Order of two Bloch levels at A in a tetragonal lattice with space group P4₂/mcm

A particle in the infinite continuum has H = −∇² + V, with

V = −0.2 C₁ + 0.2 C₂
C₁ = cos x + cos y
C₂ = sin 2x sin y cos z + sin x sin 2y cos z

The coordinates are the phases bᵢ·r of the cell's reciprocal basis, so ∇² = ∂x² + ∂y² + 0.75∂z², with energies in units of ħ²b₁²/2m. Reciprocal vectors G = (h, j, l) have integer entries, and |G|² = h² + j² + 0.75l².

At Bloch vector k = (1/2, 1/2, 1/2), sector A is even under (x, y, z) → (y, x, z), and odd under (−y, −x, z) and (x, y, −z). Sector B is even under (x, y, −z) and (y, x, z), and odd under (−y, −x, z). Bound their lowest levels, E_A and E_B, and Δ = E_B − E_A.

Bounds are rounded outwards (lower ones down, upper ones up), and each term in a sum's upper bound is rounded up. Percentages, and bounds on Δ for this V, come from the printed numbers.

Term by term V ≥ −(0.2×2 + 0.2×2) = −0.8, and subdividing the cell proves V ≥ v = −0.566.

Sector A has symmetrized waves of kinetic energy 0.6875, 2.1875, 2.6875, …, of which seven are needed.

function | kinetic energy t | mean square
f₁ = sin(x/2 + y/2) sin(z/2) | 0.6875 | 1/4
f₂ = sin(3x/2 + y/2) sin(z/2) + sin(x/2 + 3y/2) sin(z/2) | 2.6875 | 1/2
f₃ = sin(3x/2 + y/2) sin(3z/2) + sin(x/2 + 3y/2) sin(3z/2) | 4.1875 | 1/2
f₄ = sin(5x/2 − y/2) sin(z/2) − sin(x/2 − 5y/2) sin(z/2) | 6.6875 | 1/2
f₅ = sin(5x/2 − y/2) sin(3z/2) − sin(x/2 − 5y/2) sin(3z/2) | 8.1875 | 1/2
f₆ = sin(5x/2 + 3y/2) sin(z/2) + sin(3x/2 + 5y/2) sin(z/2) | 8.6875 | 1/2
f₇ = sin(5x/2 + 3y/2) sin(3z/2) + sin(3x/2 + 5y/2) sin(3z/2) | 10.1875 | 1/2

C₁f₁ = (1/2) f₂
C₂f₁ = −(1/8) f₂ + (1/8) f₃ − (1/8) f₄ + (1/8) f₅ + (1/8) f₆ − (1/8) f₇
Vf₁ = −0.125 f₂ + 0.025 f₃ − 0.025 f₄ + 0.025 f₅ + 0.025 f₆ − 0.025 f₇

So f₁ has energy θ = 0.6875, and squared couplings (after normalization) w₂ = 0.125²×2 = 0.03125, w₃ = 0.025²×2 = 0.00125, w₄ = 0.025²×2 = 0.00125, w₅ = 0.025²×2 = 0.00125, w₆ = 0.025²×2 = 0.00125 and w₇ = 0.025²×2 = 0.00125. W = V − v is nonnegative with mean 0.566 in f₁, so Cauchy–Schwarz gives W ≥ |Wf₁⟩⟨Wf₁|/⟨f₁, Wf₁⟩ (Aronszajn). This rank-one term lifts the lowest level of −∇² + v from 0.1215 to at least E, for any E between that and the next level, 1.6215, at which Σ w/(t + v − E) ≤ 0.566²/(E − 0.1215) − 0.566. At E = 0.665 the left side is 0.03125/1.4565 + 0.00125/2.9565 + 0.00125/5.4565 + 0.00125/6.9565 + 0.00125/7.4565 + 0.00125/8.9565 ≤ 0.0215 + 0.0005 + 0.0003 + 0.0002 + 0.0002 + 0.0002 = 0.0229 and the right is at least 0.0234, so E_A ≥ 0.665. V averages 0 in f₂, so f₁ + u f₂ has energy (0.6875 − 0.5 u + 5.375 u²)/(1 + 2 u²), and u = 0.062 gives E_A ≤ 0.672.

Sector B starts at t = 0.6875, 2.1875, 2.6875, …, of which seven are needed.

function | t | mean square
g₁ = sin(x/2 + y/2) cos(z/2) | 0.6875 | 1/4
g₂ = sin(3x/2 + y/2) cos(z/2) + sin(x/2 + 3y/2) cos(z/2) | 2.6875 | 1/2
g₃ = sin(3x/2 + y/2) cos(3z/2) + sin(x/2 + 3y/2) cos(3z/2) | 4.1875 | 1/2
g₄ = sin(5x/2 − y/2) cos(z/2) − sin(x/2 − 5y/2) cos(z/2) | 6.6875 | 1/2
g₅ = sin(5x/2 − y/2) cos(3z/2) − sin(x/2 − 5y/2) cos(3z/2) | 8.1875 | 1/2
g₆ = sin(5x/2 + 3y/2) cos(z/2) + sin(3x/2 + 5y/2) cos(z/2) | 8.6875 | 1/2
g₇ = sin(5x/2 + 3y/2) cos(3z/2) + sin(3x/2 + 5y/2) cos(3z/2) | 10.1875 | 1/2

C₁g₁ = (1/2) g₂
C₂g₁ = (1/8) g₂ + (1/8) g₃ + (1/8) g₄ + (1/8) g₅ − (1/8) g₆ − (1/8) g₇
Vg₁ = −0.075 g₂ + 0.025 g₃ + 0.025 g₄ + 0.025 g₅ − 0.025 g₆ − 0.025 g₇

Here θ = 0.6875, and w₂ = 0.075²×2 = 0.01125, w₃ = 0.025²×2 = 0.00125, w₄ = 0.025²×2 = 0.00125, w₅ = 0.025²×2 = 0.00125, w₆ = 0.025²×2 = 0.00125 and w₇ = 0.025²×2 = 0.00125. Now W has mean 0.566, and E = 0.6786 lies between 0.1215 and 1.6215. The sum is 0.01125/1.4429 + 0.00125/2.9429 + 0.00125/5.4429 + 0.00125/6.9429 + 0.00125/7.4429 + 0.00125/8.9429 ≤ 0.00780 + 0.00043 + 0.00023 + 0.00019 + 0.00017 + 0.00014 = 0.00896, against 0.566²/0.5571 − 0.566 ≥ 0.00904, so E_B ≥ 0.6786. V averages 0 in g₂, so g₁ + u g₂ has energy (0.6875 − 0.3 u + 5.375 u²)/(1 + 2 u²), and u = 0.037 gives E_B ≤ 0.6819.

So far 0.0066 ≤ Δ ≤ 0.0169, which already puts A lower. Now let P project on a sector's n functions of least kinetic energy, listed above or not. Ritz's upper bound ignores the rest. Schur's lower bound keeps the couplings to them, but lowers V to −0.566 among them. Aronszajn's lowers W = V + 0.566 ≥ 0 to WP(PWP)⁻¹PW, and also bounds the second level, which Temple's inequality needs.

sector | n | Ritz (upper) | Schur | Aronszajn | Temple | (upper − best lower)/splitting | time
A | 1 | 0.688 | 0.664 | 0.665 | 0.647 | 229% | 4 ms
A | 4 | 0.6720 | 0.6706 | 0.6706 | 0.6674 | 14% | 4 ms
A | 9 | 0.67149 | 0.67072 | 0.67073 | 0.66798 | 7.6% | 5 ms
A | 21 | 0.6707901 | 0.6707847 | 0.6707848 | 0.6707460 | 0.053% | 7 ms
A | 48 | 0.67078506 | 0.67078500 | 0.67078500 | 0.67078431 | 0.00060% | 11 ms
B | 1 | 0.6875 | 0.6785 | 0.6786 | 0.6687 | 89% | 19 ms
B | 4 | 0.6819 | 0.6807 | 0.6807 | 0.6776 | 12% | 14 ms
B | 9 | 0.68151 | 0.68078 | 0.68078 | 0.67812 | 7.3% | 10 ms
B | 21 | 0.6808382 | 0.6808363 | 0.6808364 | 0.6808234 | 0.018% | 30 ms
B | 48 | 0.68083652 | 0.68083646 | 0.68083646 | 0.68083585 | 0.00060% | 33 ms

Hence 0.01005140 ≤ Δ ≤ 0.01005152, and A is lower. Among all the levels at this k (uncertified), E_A is shared by bands 3 and 4 and E_B is shared by bands 5 and 6.

First-order perturbation theory gives Δ = 0, missing the splitting. Second order gives 0.6875 − 0.03125/2 − 0.00125/3.5 − 0.00125/6 − 0.00125/7.5 − 0.00125/8 − 0.00125/9.5 ≈ 0.670855 for A, which is provably too high, by about 0.70% of |Δ|. For B it gives 0.6875 − 0.01125/2 − 0.00125/3.5 − 0.00125/6 − 0.00125/7.5 − 0.00125/8 − 0.00125/9.5 ≈ 0.680855, which is provably too high, by about 0.18% of |Δ|.

By Hellmann–Feynman, ⟨C⟩ is a level's slope in that term's amplitude. Every term has mean 0 in f₁ and g₁. The means in the converged states are uncertified.

term | mean in state A | in state B
C₁ | 0.13 | 0.08
C₂ | −0.04 | 0.01

Removing any one term leaves a proved |Δ| ≤ 0.000001.